Is the CCSD density matrix that of any state? The guanidinium ion (CH₆N₃⁺) with its H1–N1–C–N2 dihedral at 90°, (8e, 8o)

The model geometry is planar D3h, with these bond lengths in Å: each C–N 1.33; N1–H1, N1–H2, N2–H3, N2–H4, N3–H5, N3–H6 1.01. Angle: H1–N1–C 121°. From there the two halves turn rigidly about C–N1, until the dihedral H1–N1–C–N2 is 90°. H is the Coulomb Hamiltonian of 8 electrons in the 8 natural orbitals of a ¹A CASSCF/6-31G solution, with 12 inner orbitals (7 a, 5 b) kept full. This finite model is defined by its integrals in double precision, and its lower bounds say nothing about the continuum.

Orbitals (C2 labels; main atomic weights; outer means beyond the valence shells):
1 (a): σ(C–N1); N1 2s 51%, C 2p 25%
2 (a): σ(C–N, N–H); N1 2p 51%, H1/H2 1s 25%
3 (b): N1 2p
4 (b): σ(N1–H1, N1–H2); N1 2p 63%, H1/H2 1s 34%
5 (b): σ*(N1–H1, N1–H2); H1/H2 1s 55%, N1 2p 32%, non-valence 10%
6 (a): σ*(N1–H1, N1–H2); H1/H2 1s 58%, N1 2s 23%
7 (b): outer N1 p
8 (a): σ*(C–N1); C 2p 28%, N1 2p 27%, C 2s 22%

The determinant Φ with occupations |22220000⟩ lies at −204.4215 hartree. E is H's lowest singlet eigenvalue, in millihartree (mEh) from there, and −E will be called the correlation energy. Which positivity conditions do the CCSD moments break, and does that take the CCSD energy below E?

Energy bounds are rounded outwards (lower ones down, upper ones up), and the Hartree–Fock, MP2, CCSD and CCSD(T) energies towards E. The bounds' gaps, and the percentages that follow, come from the printed numbers.

⟨H⟩ is linear in the one- and two-electron density matrices (the moments), so its minimum under conditions that every state obeys is a lower bound, here certified in interval arithmetic. The minimizing moments are called the optimum. With annihilators a, occupations n = a†a and their total N, ⟨B†B⟩ ≥ 0 for any linear combination B of monomials aa (D), a†a† (Q) or a†a (G). For aaa (T1) or a†aa (T2), the three-electron terms cancel in ⟨B†B + BB†⟩ ≥ 0. The moments are spin-invariant, and obey the sum rules ⟨X(N − 8)⟩ = ⟨XS_z⟩ = 0 for X = 1 or a†a.

Full CI (900 ¹A functions) gives a state Ψ with the leading weights |22220000⟩ 0.963, |22111010⟩ 0.0040, |21211100⟩ 0.0039, |22202000⟩ 0.0034, |22020020⟩ 0.0033, |21120110⟩ 0.0024. Ψ proves E ≤ −101.171 and is numerically exact, so a lower bound's gap to that is its own slack. MP2, CCSD (iterated from the CISD amplitudes) and CCSD(T) are floating-point values for the same H, on the restricted Hartree–Fock solution that Φ relaxes to. Its HOMO–LUMO gap is 1.16 hartree. In mEh from Φ, it lies at −0.227, MP2 at −91.507, CCSD at −100.649 and CCSD(T) at −100.837.

The CCSD moments are symmetrized matrix elements between its left (Λ) and right states. They obey the sum rules and give its energy, but since the two states differ, squares need not be positive. Like the optima, they are uncertified. In this selection, n with no arrow counts both spins, and S is an orbital's spin.
rounded mean of | Ψ | CCSD | DQG+T1+T2 | DQG
n₁ | 1.986 | 1.986 | 1.986 | 1.982
n₂ | 1.981 | 1.981 | 1.981 | 1.978
n₃ | 1.980 | 1.980 | 1.979 | 1.977
n₄ | 1.979 | 1.979 | 1.978 | 1.976
n₅ | 0.020 | 0.020 | 0.020 | 0.024
n₆ | 0.020 | 0.019 | 0.020 | 0.022
n₇ | 0.019 | 0.019 | 0.019 | 0.022
n₈ | 0.017 | 0.016 | 0.017 | 0.019
a†₅↑a†₅↓a₄↓a₄↑ | −0.059 | −0.059 | −0.059 | −0.066
a†₇↑a†₇↓a₃↓a₃↑ | −0.059 | −0.059 | −0.059 | −0.067
a†₆↑a†₆↓a₂↓a₂↑ | −0.045 | −0.044 | −0.045 | −0.049
S₃·S₇ | −0.007 | −0.007 | −0.007 | −0.006
S₄·S₅ | −0.006 | −0.006 | −0.006 | −0.005

An eigenvalue is the least value of a condition's mean square over B with coefficients of norm 1. For the CCSD moments:
condition | eigenvalue | its operator B
D | −0.00005 | 0.95 a₇↓a₇↑ − 0.28 a₅↓a₅↑ + …
Q | −0.00004 | 0.76 a†₃↑a†₃↓ − 0.53 a†₄↑a†₄↓ − 0.35 a†₂↑a†₂↓ + …
G | −0.00004 | 0.86 a†₃↑a₇↓ + 0.47 a†₄↑a₅↓ + 0.17 a†₂↑a₆↓ + …
T1 | above −10⁻⁵ | –
T2 | above −10⁻⁵ | –

CCSD violates D, for example on orbitals 3 [N1 2p], 4 [σ(N1–H1, N1–H2)], 5 [σ*(N1–H1, N1–H2)] and 7 [outer N1 p]. Take B₁ = a₄↑a₃↑ and B₂ = a₇↑a₅↑.
rounded mean of | Ψ | CCSD
B₁†B₁ = n₃↑n₄↑ | 0.979963 | 0.980151
B₂†B₂ = n₅↑n₇↑ | 0.000828 | 0.000656
B₁†B₂ = a†₃↑a†₄↑a₇↑a₅↑ | −0.026063 | −0.025727
In the last column the cross term's size exceeds the Cauchy–Schwarz limit √(0.980151×0.000656) = 0.025357. For B = B₁ + 35B₂, ⟨B†B⟩ = 0.980151 + 1225×0.000656 − 70×0.025727 = −0.017139, against 0.169853 in Ψ.

CCSD violates Q, for example on orbitals 3 [N1 2p], 4 [σ(N1–H1, N1–H2)], 5 [σ*(N1–H1, N1–H2)] and 7 [outer N1 p]. Take B₁ = a†₅↑a†₇↑ and B₂ = a†₃↑a†₄↑.
rounded mean of | Ψ | CCSD
B₁†B₁ = (1−n₅↑)(1−n₇↑) = 1 − n₅↑ − n₇↑ + n₅↑n₇↑ | 0.981390 | 0.981570
B₂†B₂ = (1−n₃↑)(1−n₄↑) = 1 − n₃↑ − n₄↑ + n₃↑n₄↑ | 0.000838 | 0.000656
B₁†B₂ = a₇↑a₅↑a†₃↑a†₄↑ = a†₃↑a†₄↑a₇↑a₅↑ | −0.026063 | −0.025727
In the last column the cross term's size exceeds the Cauchy–Schwarz limit √(0.981570×0.000656) = 0.025375. For B = B₁ + 35B₂, ⟨B†B⟩ = 0.981570 + 1225×0.000656 − 70×0.025727 = −0.015720, against 0.183530 in Ψ.

CCSD violates G, for example on orbitals 3 [N1 2p], 4 [σ(N1–H1, N1–H2)], 5 [σ*(N1–H1, N1–H2)] and 7 [outer N1 p]. Take B₁ = a†₅↑a₃↓ and B₂ = a†₄↑a₇↓.
rounded mean of | Ψ | CCSD
B₁†B₁ = n₃↓(1−n₅↑) = n₃↓ − n₃↓n₅↑ | 0.981302 | 0.981495
B₂†B₂ = (1−n₄↑)n₇↓ = n₇↓ − n₄↑n₇↓ | 0.001491 | 0.001321
B₁†B₂ = a†₃↓a₅↑a†₄↑a₇↓ = a†₃↓a†₄↑a₇↓a₅↑ | −0.036584 | −0.036271
In the last column the cross term's size exceeds the Cauchy–Schwarz limit √(0.981495×0.001321) = 0.036008. For B = B₁ + 26B₂, ⟨B†B⟩ = 0.981495 + 676×0.001321 − 52×0.036271 = −0.011601, against 0.086850 in Ψ.

The lower bounds L are:
conditions | L | gap over −E | seconds
DQ | −724.052 | 616% | 0.1
DQG | −112.660 | 11% | 0.2
DQG+T1 | −104.561 | 3.4% | 0.5
DQG+T1+T2 | −101.454 | 0.28% | 4.2
Each comes with an identity ⟨H⟩ − L = a sum of squares, which holds for any moments that obey the sum rules. Split by condition, the certificates found give, in mEh:
certificate | moments | D | Q | G | T1 | T2 | rounding | ⟨H⟩ − L
DQ | Ψ | 326.875 | 296.005 | – | – | – | 0.001 | 622.881
DQ | CCSD | 327.269 | 296.134 | – | – | – | 0.000 | 623.403
DQG | Ψ | 0.976 | 1.982 | 8.530 | – | – | 0.001 | 11.489
DQG | CCSD | 0.950 | 1.927 | 9.134 | – | – | 0.000 | 12.011
DQG+T1 | Ψ | 0.039 | 0.174 | 1.199 | 1.977 | – | 0.001 | 3.390
DQG+T1 | CCSD | 0.010 | 0.077 | 1.856 | 1.970 | – | −0.001 | 3.912
DQG+T1+T2 | Ψ | 0.003 | 0.002 | 0.097 | 0.000 | 0.180 | 0.001 | 0.283
DQG+T1+T2 | CCSD | −0.001 | −0.002 | 0.495 | 0.000 | 0.312 | 0.001 | 0.805

CCSD is at least 0.522 mEh above E (about 0.52% of −E), although no state has its moments. CCSD(T) is at least 0.334 mEh above E (about 0.33% of −E). MP2 is at least 9.664 mEh above E (about 9.6% of −E).